A one-dimensional cluster A₃BC with contact forces

The real line holds three bosons A of mass 1, one particle B of mass 5 and one particle C of mass 3. H = Σpᵢ²/2mᵢ + Σgᵢⱼδ(xᵢ − xⱼ) over ten pairs (ħ = 1), where g(AA) = −1, g(AB) = −2, g(AC) = −1 and g(BC) = −1. Is A₃BC stable, and where is the bottom E of its spectrum?

Decimal bounds, including those on the margin of stability, are rounded outwards (lower ones down, upper ones up). Percentages come from the printed bounds.

A pair of reduced mass μ has the cusp exp(−κ|x|), with κ = −μg: κ(AA) = 1 × 1/2 = 1/2, κ(AB) = 2 × 5/6 = 5/3, κ(AC) = 1 × 3/4 = 3/4 and κ(BC) = 1 × 15/8 = 15/8. So A₂ is bound at −½ × 1/2 × 1 = −1/4, AB is bound at −½ × 5/3 × 2 = −5/3, AC is bound at −½ × 3/4 × 1 = −3/8 and BC is bound at −½ × 15/8 × 1 = −15/16.

Hall–Post: the internal kinetic energy is the sum of the pairs' relative ones with weights (mᵢ + mⱼ)/11, and each weight divides that pair's energy. That gives E ≥ −3 × (1/4)/(2/11) − 3 × (5/3)/(6/11) − 3 × (3/8)/(4/11) − (15/16)/(8/11) = −6787/384 ≥ −17.6745.

Barta: E is at least the least Hψ/ψ of any positive ψ. The product ψ of the ten cusps cancels every δ, and decays in each gap at the rate a = Σκ of the pairs spanning it. With vᵢ = −∂ᵢ ln ψ/mᵢ, the ten orderings up to reflection have
ordering | a | v | Hψ/ψ = −Σ½mv² | probability
AAABC | 41/12, 35/6, 29/4, 33/8 | −41/12, −29/12, −17/12, 5/8, 11/8 | −1303/96 | 0.1058
AAACB | 41/12, 35/6, 29/4, 55/8 | −41/12, −29/12, −17/12, 1/8, 11/8 | −1393/96 | 0.0635
AABAC | 41/12, 35/6, 145/24, 33/8 | −41/12, −29/12, −1/24, 23/12, 11/8 | −3869/288 | 0.1269
AABCA | 41/12, 35/6, 145/24, 41/12 | −41/12, −29/12, −1/24, 7/8, 41/12 | −4535/288 | 0.1532
AACAB | 41/12, 35/6, 167/24, 55/8 | −41/12, −29/12, −3/8, 1/12, 11/8 | −1315/96 | 0.0661
AACBA | 41/12, 35/6, 167/24, 41/12 | −41/12, −29/12, −3/8, 17/24, 41/12 | −4625/288 | 0.1330
ABAAC | 41/12, 167/24, 145/24, 33/8 | −41/12, −17/24, 11/12, 23/12, 11/8 | −3509/288 | 0.1064
ABACA | 41/12, 167/24, 145/24, 41/12 | −41/12, −17/24, 11/12, 7/8, 41/12 | −4175/288 | 0.1284
ACAAB | 41/12, 145/24, 167/24, 55/8 | −41/12, −7/8, −11/12, 1/12, 11/8 | −1165/96 | 0.0638
BAAAC | 55/8, 167/24, 145/24, 33/8 | −11/8, −1/12, 11/12, 23/12, 11/8 | −943/96 | 0.0529
The least value, in AACBA, proves E ≥ −4625/288 ≥ −16.0591. The probabilities go as 1/Πa, and averaging with their unrounded values gives E ≤ −13.9676.

The v need not be a gradient. Squaring ∂ᵢ + mᵢvᵢ proves E ≥ −max Σ½mv² whenever the separation speeds of two neighbours, before and after their exchange, add up to at least −2g: 2 for AA, 4 for AB, 2 for AC and 2 for BC. The optimum rounds to this, with v reversed and negated in mirror images.
ordering | v | Σ½mv²
AAABC | −3.45, −2.45, −1.45, 0.6, 1.46 | 14.10115
AAACB | −3.39, −2.39, −1.39, 0.19, 1.33 | 14.04455
AABAC | −3.39, −2.39, −0.16, 1.79, 1.6 | 14.10815
AABCA | −3.29, −2.29, −0.04, 0.91, 3.1 | 14.08525
AACAB | −3.35, −2.35, −0.51, −0.09, 1.47 | 14.16895
AACBA | −3.25, −2.25, −0.36, 0.69, 3.13 | 14.0956
ABAAC | −3.32, −0.91, 0.86, 1.86, 1.72 | 14.11865
ABACA | −3.24, −0.81, 0.94, 1.05, 3.19 | 14.07265
ACAAB | −3.29, −1.17, −1.01, −0.01, 1.56 | 14.0595
BAAAC | −1.65, −0.06, 0.94, 1.94, 1.82 | 14.10025
In AABCA, for instance, AA has 2 × 1 = 2, AB has 2.25 + 1.75 = 4 with ABACA, BC has 0.95 + 1.05 = 2 with AACBA and CA has 2.19 − 0.19 = 2 with AABAC. Hence E ≥ −14.16895.

For an upper bound, let the rate in a gap depend freely on the two groups that it separates: a = 3.3 for A–A₂BC, 7.2 for B–A₃C, 4.6 for C–A₃B, 5.7 for A₂–ABC, 7.2 for AB–A₂C, 6.3 for AC–A₂B and 7.2 for BC–A₃.
ordering | probability, rounded to sum to 1 | v | Σ½mv² | contacts Σga
AAABC | 0.1045 | −3.3, −2.4, −1.5, 0.52, 23/15 | 13.65 | −3.3 − 5.7 − 14.4 − 4.6 = −28
AAACB | 0.0668 | −3.3, −2.4, −1.5, 0, 1.44 | 14.63 | −3.3 − 5.7 − 7.2 − 7.2 = −23.4
AABAC | 0.1195 | −3.3, −2.4, −0.12, 1.7, 23/15 | 13.33 | −3.3 − 11.4 − 12.6 − 4.6 = −31.9
AABCA | 0.1665 | −3.3, −2.4, −0.12, 1, 3.3 | 15.31 | −3.3 − 11.4 − 6.3 − 3.3 = −24.3
AACAB | 0.0668 | −3.3, −2.4, −0.5, 0, 1.44 | 13.88 | −3.3 − 5.7 − 7.2 − 14.4 = −30.6
AACBA | 0.1457 | −3.3, −2.4, −0.5, 0.78, 3.3 | 15.67 | −3.3 − 5.7 − 7.2 − 6.6 = −22.8
ABAAC | 0.0946 | −3.3, −0.78, 0.9, 1.7, 23/15 | 12.34 | −6.6 − 14.4 − 6.3 − 4.6 = −31.9
ABACA | 0.1318 | −3.3, −0.78, 0.9, 1, 3.3 | 14.32 | −6.6 − 14.4 − 6.3 − 3.3 = −30.6
ACAAB | 0.0604 | −3.3, −1, −0.9, 0, 1.44 | 12.53 | −3.3 − 6.3 − 7.2 − 14.4 = −31.2
BAAAC | 0.0434 | −1.44, 0, 0.9, 1.7, 23/15 | 10.56 | −14.4 − 7.2 − 6.3 − 4.6 = −32.5
The unrounded entries give E ≤ −14.0324, and sums of 3, 8 and 24 such functions, with identical particles told apart and then symmetrized, give −14.0422, −14.0519 and −14.0550 (2.2 s).

Against E ≤ −14.0550, relative gaps are 26% for Hall–Post, 14% for Barta and 0.28% for the unrounded v, whose bound is −14.0942 (20 ms). Uncertified, the optimum's multipliers (and the trial state) give probability 0.178 (0.170) to AABCA, 0.157 (0.149) to AACBA and 0.136 (0.134) to ABACA, the trial state's three likeliest orderings, while ⟨δ⟩ is 1.62 (1.61) for AA, 2.42 (2.41) for AB, 1.94 (1.92) for AC and 2.97 (3.02) for BC.

The same bound on the fragments gives thresholds of at least −8.4040 for C + A₃B, at least −8.1540 for A + A₂BC, at least −4.7599 for AC + A₂B, at least −4.1009 for A₂ + ABC, at least −3.1286 for B + A₃C, at least −3.0016 for AB + A₂C and −31/16 for BC + A₃. So A₃BC is stable, by at least 5.6510, or about 40% of |E|.